⁶⁴Ge in the f7/2–p3/2–p1/2–f5/2 shell model with pairing and quadrupole forces

⁶⁴Ge is modelled as twelve protons and twelve neutrons outside an inert ⁴⁰Ca core, in the finite basis of the orbits 0f7/2, 1p3/2, 1p1/2 and 0f5/2 at ε = 0, 2.1, 4 and 6.5 MeV. They interact only through isovector pairing of time-reversed states, with G = 0.4 MeV (so that a J = 0 pair in one orbit gains (j + ½)G), and the force −0.12 MeV·(r₁r₂/b²)² P₂(cos θ₁₂) between distinct nucleons, for oscillator orbitals of length b. Bound the ground-state energy E, the lowest of 1.1×10⁹ levels.

After allowing for any numerical error, bounds are rounded outwards (lower ones down, upper ones up). Gaps come from the printed numbers, and each set of other percentages is rounded to sum to 100%, counting any unlisted rest.

Some diagonal elements of the interaction V, in MeV:
p3/2–p3/2, J = 0…3: −1.29, −0.10, 0.29, −0.10
p3/2–p1/2, J = 1, 2: −0.49, −0.10 (T = 0) and 0.49, 0.10 (T = 1)
p1/2–p1/2, J = 0, 1: −0.40, 0
Between J = 0 pairs in f7/2, p3/2, p1/2, f5/2, V ≈ [−2.18, −1.74, −0.80, −1.47; −1.74, −1.29, −1.25, −1.10; −0.80, −1.25, −0.40, −1.27; −1.47, −1.10, −1.27, −1.76].

Average over all determinants of protons (f7/2)⁸ (p3/2)⁴, neutrons (f7/2)⁸ (p3/2)⁴. Pair counts times means of the unrounded V, isospin 0 then 1, are 36·(−0.0643) + 84·0.0255 for f7/2–f7/2, 32·(−0.1080) + 96·0.1080 for f7/2–p3/2 and 10·(−0.0972) + 18·0.0287 for p3/2–p3/2. With Σε = 16.8, this centroid gives E ≤ 23.09.

H is the sum over 276 pairs of V + (ε₁ + ε₂)/23, whose lowest eigenvalues, with their (J, T), are at least −5.154 (0, 1), −1.266 (1, 0), −1.132 (3, 0), −1.078 (2, 1), −1.025 (2, 0), −0.953 (1, 0), −0.792 (5, 0) and −0.665 (4, 1). So E ≥ 276·(−5.154) ≥ −1422.51. By Yang's bound one pair state holds at most 24·18/(2·40) = 27/5 pairs, so filling the multiplets gives E ≥ (81/5)·(−5.154) + (81/5)·(−1.266) + (189/5)·(−1.132) + 81·(−1.078) + 27·(−1.025) + (81/5)·(−0.953) + (297/5)·(−0.792) + (111/5)·(−0.665) ≥ −339.04.

Minimizing ⟨H⟩ over two-body density matrices that obey necessary conditions gives a lower bound. Coupled to good angular momentum, the matrix has 195 entries. D, Q and G require ⟨O†O⟩ ≥ 0 for O = aa, a†a† and a†a, and T1 and T2 require ⟨O†O + OO†⟩ ≥ 0 for a†a†a† and a†a†a, in blocks labelled by the rank and isospin of O. Where a row's optimum clearly violates a block not yet imposed, one is named.
conditions | blocks, largest size | E ≥ | gap | violated eigenvalue | time
D | 14, 8 | −1422.34 | 65304% | G(1, 0): −17 | 60 ms
DQ | 28, 8 | −580.42 | 27208% | G(1, 0): −7.0 | 0.2 s
DG | 30, 13 | −15.78 | 1659% | Q(2, 1): −0.13 | 0.2 s
DQG | 44, 13 | −10.46 | 1418% | T2(5/2, 1/2): −0.28 | 0.2 s
+T1 | 63, 61 | −2.34 | 1051% | T2(1/2, 1/2): −0.17 | 2 s
+T2 | 84, 183 | 8.27 | 571% | – | 34 s
From above, Hartree–Fock (0.4 s) gives 20.88. So 8.27 ≤ E ≤ 20.88 MeV, with the lower bound from the +T2 row, whose own certificate isn't printed. Gaps to that upper bound are shares of 2.21 MeV, the trial state's gain below the centroid, and include that state's own error.

In the trial state, the DQG certificate's squares make up its gap of 31.34 MeV (G 65%, Q 35%). Of its 16 G blocks, these matter most. Listed, from unrounded values, are the lowest eigenvalue at the DQ optimum, the MeV lost if the block is dropped, its squares' value in the trial state, and the main transitions in its leading square.
block | eigenvalue | loss | value | transitions
(1, 0) | −7.00 | 9.3 | 2.19 | 59% f7/2→f7/2, 26% f5/2→f5/2, 12% p3/2→p3/2
(3, 0) | −6.88 | 7.5 | 4.88 | 18% p3/2→p3/2, 15% f7/2→f7/2, 14% p3/2→f7/2
(0, 1) | 1.82 | 7.0 | 0.09 | 31% f7/2→f7/2, 30% p3/2→p3/2, 26% f5/2→f5/2
(4, 0) | −6.47 | 4.6 | 0.97 | 41% f5/2→p3/2, 29% p1/2→f7/2, 15% p3/2→f7/2
(2, 1) | −1.98 | 4.3 | 1.17 | 29% p3/2→f7/2, 16% f5/2→p1/2, 15% f5/2→f7/2
(2, 0) | −6.94 | 3.4 | 3.97 | 32% f5/2→f7/2, 10% p1/2→p3/2, 9% p3/2→p1/2
(1, 1) | −2.00 | 2.8 | 1.25 | 33% f5/2→f7/2, 20% f5/2→f5/2, 13% p3/2→p3/2
(5, 0) | −6.08 | 1.0 | 1.80 | 40% p3/2→f7/2, 24% f7/2→p3/2, 20% f5/2→f5/2

The orbits' occupations (uncertified), and the number of pairs in the fullest J = 0 isotriplet, with I the total spin:
optimum | f7/2 | p3/2 | p1/2 | f5/2 | pairs | ⟨I²⟩
DQ | 11.15 | 4.07 | 2.00 | 6.79 | 120.50 | −1936.5
DQG | 10.95 | 4.40 | 2.59 | 6.06 | 6.19 | 0.0
+T1 | 11.85 | 4.96 | 2.42 | 4.76 | 6.08 | 0.01
+T2 | 13.57 | 4.79 | 2.46 | 3.18 | 4.42 | 4.7
Hartree–Fock | 15.25 | 5.22 | 2.86 | 0.67 | 2.75 | 18.2

With ⟨H⟩ ≤ 20.88 added, the last rung proves that the lowest state has, on average, 9.18 to 16.00 nucleons in f7/2, 0.87 to 8.00 in p3/2, 0.00 to 4.00 in p1/2 and 0.00 to 7.95 in f5/2.